Exactly solvable pieces for the spin-2 Heisenberg model on a modulated checkerboard lattice, J = (1/3, 1, −3/4, 1/2)

Spins 2 sit on an infinite checkerboard lattice with a periodic pattern of couplings. Its 2D cell has four sites (A1 to A4), and A2(−1,0) is A2 shifted by (−1,0) cells. Each cell's twelve bonds form four symmetry classes:
class 1, J₁ = 1/3: A1–A4, A2–A3 (making dimers)
class 2, J₂ = 1: A1–A2, A1–A3, A2–A4, A3–A4 (making squares)
class 3, J₃ = −3/4: A1–A2(−1,0), A1–A3(0,−1), A2–A4(0,−1), A3–A4(−1,0) (making squares)
class 4, J₄ = 1/2: A1–A4(−1,−1), A2–A3(1,−1) (making dimers)
H = Σ J Sᵢ·Sⱼ counts each bond once, with ħ = 1. Bound the ground-state energy per site, e.

Decimal bounds are rounded outwards (lower ones down, upper ones up). Gaps and percentages come from the printed numbers.

Let cₖ be the mean of ⟨S·S⟩ over class k. The classes have 1/2, 1, 1 and 1/2 bonds per site, so e = (1/6)c₁ + c₂ − (3/4)c₃ + (1/4)c₄. An operator inequality on a small piece, averaged over its symmetry copies, constrains c₁, c₂, c₃ and c₄ in any state. Minimizing e under such constraints gives a lower bound. A piece's sites are numbered as listed, and a sum of spins shares its letter with its quantum number.

Single bonds allow −6 ≤ c₁, c₂, c₃, c₄ ≤ 4, so e ≥ −23/2, with the optimum c = (−6, −6, 4, −6).

Stars.
(a) On the two-arm star {A1, A2, A3}, K = S₂+S₃ and T = S₁+K give S₁·K = (1/2)T(T+1) − (1/2)K(K+1) − 3, with minimum −10 at (K, T) = (4, 2) (next −8 at (3, 1), then −7 at (4, 3)). Its two bonds of class 2 give 2c₂ ≥ −10, which the last optimum's −12 violates.
(b) On the three-arm star {A1, A2, A3, A4}, K = S₂+S₃+S₄ and T = S₁+K give S₁·K = (1/2)T(T+1) − (1/2)K(K+1) − 3, with minimum −14 at (K, T) = (6, 4) (next −12 at (5, 3), then −10 at (4, 2)). Its bonds 1–4 (class 1) and 1–2, 1–3 (class 2) give c₁ + 2c₂ ≥ −14, which the last optimum's −18 violates.
(c) The three-arm star {A1, A2, A3, A4(−1,−1)} has the levels of (b). Its bonds 1–2, 1–3 (class 2) and 1–4 (class 4) give 2c₂ + c₄ ≥ −14, which the last optimum's −18 violates.
By c₃ ≤ 4, (a), (b) and (c), e = (3/4)(−c₃) + (1/12)(2c₂) + (1/6)(c₁ + 2c₂) + (1/4)(2c₂ + c₄) ≥ −3 − 5/6 − 7/3 − 7/2 = −29/3, now at c = (−4, −5, 4, −4).

Simplices.
(d) On the tetrahedron {A1, A2, A3, A4}, T = S₁+S₂+S₃+S₄ gives S₁·S₂ + S₁·S₃ + S₁·S₄ + S₂·S₃ + S₂·S₄ + S₃·S₄ = (1/2)T(T+1) − 12, with minimum −12 at T = 0 (next −11 at 1, then −9 at 2). Its bonds 1–4, 2–3 (class 1) and 1–2, 1–3, 2–4, 3–4 (class 2) give 2c₁ + 4c₂ ≥ −12, which the last optimum's −28 violates.
By c₃ ≤ 4, (a), (c) and (d), e = (3/4)(−c₃) + (1/12)(2c₂) + (1/4)(2c₂ + c₄) + (1/12)(2c₁ + 4c₂) ≥ −3 − 5/6 − 7/2 − 1 = −25/3, now at c = (4, −5, 4, −4).

Complete multipartite pieces gain nothing, as c = (4, −5, 4, −4) still satisfies all 5 inequalities kept for these pieces, which aren't listed here.

Pieces with weighted inner bonds.
(e) On the triangle {A1, A2(−1,0), A3(0,−1)}, K = S₂+S₃ and T = S₁+K give −2S₁·K + S₂·S₃ = −T(T+1) + (3/2)K(K+1), with minimum −12 at (K, T) = (3, 5) and (4, 6) (next −11 at (2, 4), then −9 at (1, 3)). Its bonds 1–2, 1–3 (class 3) and 2–3 (class 4), counted with their weights, give −4c₃ + c₄ ≥ −12, which the last optimum's −20 violates.
(f) On the tetrahedron {A1, A4(−1,−1), A2(−1,0), A3(0,−1)}, K = S₁+S₂, L = S₃+S₄ and T = K+L give −5K·L + 4S₃·S₄ + 4S₁·S₂ = −(5/2)T(T+1) + (9/2)L(L+1) + (9/2)K(K+1) − 48, with minimum −48 at (K, L, T) = (0, 0, 0) and (4, 4, 8) (next −45 at (1, 1, 2) and (3, 3, 6)). Its bonds 1–3, 1–4, 2–3, 2–4 (class 3) and 1–2, 3–4 (class 4), counted with their weights, give −20c₃ + 8c₄ ≥ −48, which the last optimum's −112 violates.
By (a), (d), (e) and (f), e = (1/3)(2c₂) + (1/12)(2c₁ + 4c₂) + (1/12)(−4c₃ + c₄) + (1/48)(−20c₃ + 8c₄) ≥ −10/3 − 1 − 1 − 1 = −19/3, now at c = (4, −5, 4, 4).

Trial states give upper bounds.
Put A2 and A3 down and A1 and A4 up, reversing with each step along the first or second axis. Then 0 of 2, 4 of 4, 0 of 4 and 0 of 2 bonds are antiparallel, so c = (4, −4, 4, 4) and e ≤ −16/3 < −5.3333.
On each antiparallel bond, with i up and j down, now apply exp(−2iθ SˣᵢSʸⱼ), and write s = sin θ, u = cos θ. These gates commute, and a partner of spin S shortens a site's mean spin by u^(2S). Summing 2S over a site's partners gives m = 8. With g = uᵐ⁻¹, a gated bond's ⟨S·S⟩ is multiplied by gᵢgⱼ + s(gᵢ + gⱼ), and any other's by u^(2S) for each partner that its ends don't share:
  c₁ = 4
  c₂ = −4u¹⁴ − 8su⁷
  c₃ = 4u¹⁶
  c₄ = 4u¹⁶
At s = 0.09, c ≈ (4, −4.4784, 3.7480, 3.7480) and e ≤ −5.6857.
Or isolate the tetrahedron {A1, A4, A2, A3}, repeated in every cell. Rotation-averaged ground states make all other bonds vanish. On {A1, A4, A2, A3}, K = S₁+S₂, L = S₃+S₄ and T = K+L give K·L + (1/3)S₃·S₄ + (1/3)S₁·S₂ = (1/2)T(T+1) − (1/3)L(L+1) − (1/3)K(K+1) − 4, with minimum −52/3 at (K, L, T) = (4, 4, 0). So e ≤ (−52/3)/4 = −13/3 < −4.3333.

Each row keeps the pieces above it, except in the last column. Gaps run from the exact fractions above to the −5.6857 of the gated state, relative to its magnitude.
pieces added | inequalities kept for these pieces (the strongest for each left side) | e ≥ | gap | e ≥ from these and single bonds
single bonds | 8 | −11.5000 | 102% | −11.5000
stars | 28 | −9.6667 | 70% | −9.6667
simplices | 2 | −8.3334 | 47% | −8.8334
complete multipartite pieces | 5 | −8.3334 | 47% | −10.3334
pieces with weighted inner bonds | 667 | −6.3334 | 11% | −6.3334
The last column also rests on:
  2c₁ + 2c₂ ≥ −20, from equal weights on the square {A1, A2, A3, A4} (opposite corners first)
  4c₂ ≥ −20, from equal weights on the square {A1, A4, A2, A3} (opposite corners first)
  c₁ + 4c₂ ≥ −16, from weights 2 (1–2, 1–3) and 1 (2–3) on the triangle {A1, A2, A3}
  for simplices, e = (1/3)(−c₁) + (3/4)(−c₃) + (1/4)c₄ + (1/4)(2c₁ + 4c₂) ≥ −4/3 − 3 − 3/2 − 3 = −53/6
  for complete multipartite pieces, e = (3/4)(−c₃) + (1/4)c₄ + (1/12)(2c₁ + 2c₂) + (5/24)(4c₂) ≥ −3 − 3/2 − 5/3 − 25/6 = −31/3
  for pieces with weighted inner bonds, e = (1/12)(−c₁) + (1/4)(c₁ + 4c₂) + (1/12)(−4c₃ + c₄) + (1/48)(−20c₃ + 8c₄) ≥ −1/3 − 4 − 1 − 1 = −19/3
Of the inequalities kept in all rows together, 693 aren't printed above, as no bound in the table needs them.

So −6.3334 ≤ e ≤ −5.6857. The gated state leaves slack 1.0432 in (a), 2.0864 in (d), 0.7560 in (e) and 3.0240 in (f). Multiplied by 1/3, 1/12, 1/12 and 1/48, that is 54%, 27%, 10% and 10% of the gap of 0.6477 (101% in all, owing to rounding). With e ≤ −5.6857, single bonds and the lettered inequalities force c₁ ≥ 2.057; −5.000 ≤ c₂ ≤ −4.028; c₃ ≥ 0.469; c₄ ≥ −4.646. Separable pairs have c₂ ≥ −4, so there are entangled bonds in class 2.

Varying J₃ alone needs no new inequality. The bound is then a broken line:
J₃ | optimal c | e ≥
−2 to −5/8 | (4, −5, 4, 4) | −10/3 + 4J₃
−5/8 to 0 | (4, −5, 4/5, −4) | −16/3 + (4/5)J₃